Ground-state phase diagram of the hard-core lattice gas on the centred rectangular lattice

The infinite centred rectangular lattice consists of the integer points (x, y) with x + y even, with metric R² = x² + 2y². Each site has an occupation n = 0 or 1, and H = Σ V nᵢnⱼ − Σ μ nᵢ, counting each pair once, with couplings labelled by symmetry class. No two particles may form a pair of class 1, 2, 3, 4 or 5.

class | R² | example | pairs per site
1 | 3 | (0,0) to (1,1) | 2
2 | 4 | (0,0) to (2,0) | 1
3 | 8 | (0,0) to (0,2) | 1
4 | 11 | (0,0) to (3,1) | 2
5 | 12 | (0,0) to (2,2) | 2
6 | 16 | (0,0) to (4,0) | 1
7 | 19 | (0,0) to (1,3) | 2
8 | 24 | (0,0) to (4,2) | 2

Bound the ground-state energy per site, E₀, for all real V₆, V₇, V₈ and μ.

With spatial averages θ = ⟨n⟩ and P = ⟨nᵢnⱼ⟩, the energy per site is E = −μθ + V₆P₆ + 2V₇P₇ + 2V₈P₈. An inequality that holds in every state of a small cluster can be averaged over all the cluster's symmetry images. That makes it a linear constraint on these moments in any configuration, periodic or not. Below, a, b, c, … are the values on a cluster's sites, in order, and brackets give the classes of their pairs.

On the right triangle a (0,0), b (4,0), c (0,2) [ac excluded; ab in class 6; bc in 8], the integer N = a−b+c has ⟨N⟩ = θ and ⟨N²⟩ = 3θ − 2P₆ − 2P₈, so N(N−1) ≥ 0 gives L₁ = θ − P₆ − P₈ ≥ 0.
On the triangle a (0,0), b (2,0), c (1,3) [ab excluded; ac, bc in 7], (a+b−c)(a+b−c−1) ≥ 0 gives L₂ = θ − 2P₇ ≥ 0.
On a (0,0), b (2,0), c (−1,1), d (3,3) [ab, ac, bc excluded; bd in 7; cd in 8; ad in a further class 9, with R² = 27], N = a+b+c−d has ⟨N⟩ = 2θ and ⟨N²⟩ = 4θ − 2P₇ − 2P₈ − 2P₉, so N(N−1) ≥ 0 gives θ − P₇ − P₈ − P₉ ≥ 0. On a (0,0), b (4,0), c (0,2), d (3,3) [ac, cd excluded; ab in 6; bd in 7; bc in 8; ad in 9], N = a−b+c+d has ⟨N⟩ = 2θ and ⟨N²⟩ = 4θ − 2P₆ − 2P₇ − 2P₈ + 2P₉, so N(N−1) ≥ 0 gives θ − P₆ − P₇ − P₈ + P₉ ≥ 0. Adding these two cancels P₉ and leaves L₃ = 2θ − P₆ − 2P₇ − 2P₈ ≥ 0.
On a (−1,−1), b (1,−1), c (3,−1), d (−2,0), e (0,0), f (2,0), g (−1,1), k (1,1), l (3,1), m (0,2), o (2,2), add these lines, whose means follow the arrows:
  c − (a + b + d + e + f + g + k + l + m + o) → −9θ
  df + gl − ac → P₆
  2am + bm + bo → 4P₇
  al + do − cg → P₈
  ao − cm → 0, in class 9
  dl − cd → 0, in a further class 9′, with R² = 27
Over 29 allowed states the least sum is −1, so L₄ = 1 − 9θ + P₆ + 4P₇ + P₈ ≥ 0.
On the sites of L₄, add:
  c − (a + b + d + e + f + g + k + l + m + o) → −9θ
  df + gl → 2P₆
  am + bm + bo − co → 2P₇
  2do + al − cg → 2P₈
  ao − cm → 0, in class 9
  dl − cd → 0, in class 9′
Over 29 allowed states the least sum is −1, so L₅ = 1 − 9θ + 2P₆ + 2P₇ + 2P₈ ≥ 0.
On a (−1,−1), b (1,−1), c (3,−1), d (−2,0), e (0,0), f (2,0), g (4,0), k (−1,1), l (1,1), m (3,1), o (0,2), p (2,2), add:
  −(d + g) − 2(b + e + f + k + l + m + o + p) → −18θ
  2km + df + eg − ac → 3P₆
  2(bo + bp) + ao + cp → 6P₇
  dp + go → 2P₈
  dm + gk − (ag + cd) → 0, in class 9′
Over 36 allowed states the least sum is −2, so L₆ = 2 − 18θ + 3P₆ + 6P₇ + 2P₈ ≥ 0.

These, with the obvious P₆ ≥ 0, P₇ ≥ 0 and P₈ ≥ 0, enclose a polytope with 7 vertices. As E is linear, its least value at a vertex bounds E₀ from below.

vertex | k with Lₖ = 0 | θ | P₆ | P₇ | P₈ | E
I | 1, 2, 3 | 0 | 0 | 0 | 0 | 0
II | 1, 2, 3, 4, 5, 6 | 1/6 | 1/6 | 1/12 | 0 | (V₆ + V₇ − μ)/6
III | 2, 3, 5, 6 | 1/7 | 0 | 1/14 | 1/14 | (V₇ + V₈ − μ)/7
IV | 1, 4 | 1/8 | 1/8 | 0 | 0 | (V₆ − μ)/8
V | 2, 5 | 1/8 | 0 | 1/16 | 0 | (V₇ − μ)/8
VI | 1, 3, 4, 6 | 1/8 | 0 | 0 | 1/8 | (2V₈ − μ)/8
VII | 4, 5, 6 | 1/9 | 0 | 0 | 0 | −μ/9

Periodic structures realize these:
I: the empty lattice.
II: particles only where 3x − y ≡ 0 mod 12 (6-site cell).
III: particles only where x + 2y ≡ 0 mod 7 (7-site cell).
IV: particles only where 2x + y ≡ 0 mod 8 (8-site cell).
V: particles only where 3x − y ≡ 0 mod 16 (8-site cell).
VI: particles only where x + 2y ≡ 0 mod 8 (8-site cell).
VII: particles only at (0,0), with periods (3,3), (3,−3) (9-site cell).

As all 7 are realized, the bound is always exact. A realized vertex is a ground state wherever no adjacent vertex (in brackets) is lower, for example:
V: μ ≥ V₇ (I), 4V₆ + V₇ ≥ μ (II), V₇ + 8V₈ ≥ μ (III), μ ≥ 9V₇ (VII).
VI: μ ≥ 2V₈ (I), 4V₆ + 4V₇ ≥ 6V₈ + μ (II), 8V₇ ≥ 6V₈ + μ (III), V₆ ≥ 2V₈ (IV), μ ≥ 18V₈ (VII).
VII: μ ≥ 0 (I), 3V₆ + 3V₇ ≥ μ (II), 9V₇ + 9V₈ ≥ 2μ (III), 9V₆ ≥ μ (IV), 9V₇ ≥ μ (V), 18V₈ ≥ μ (VI).

The last table starts from the box in which each moment has its own range, and admits the Lₖ by cluster size. It counts the region's vertices and those that a structure realizes. The searches whose results were kept took 0.3 s, with candidate clusters and inequalities already listed.

inequalities | vertices | realized | relative volume
none | 16 | 1 | 61100
up to 3 sites | 7 | 1 | 3820
up to 4 sites | 7 | 1 | 3180
up to 11 sites | 8 | 7 | 1.02
up to 12 sites | 7 | 7 | 1.00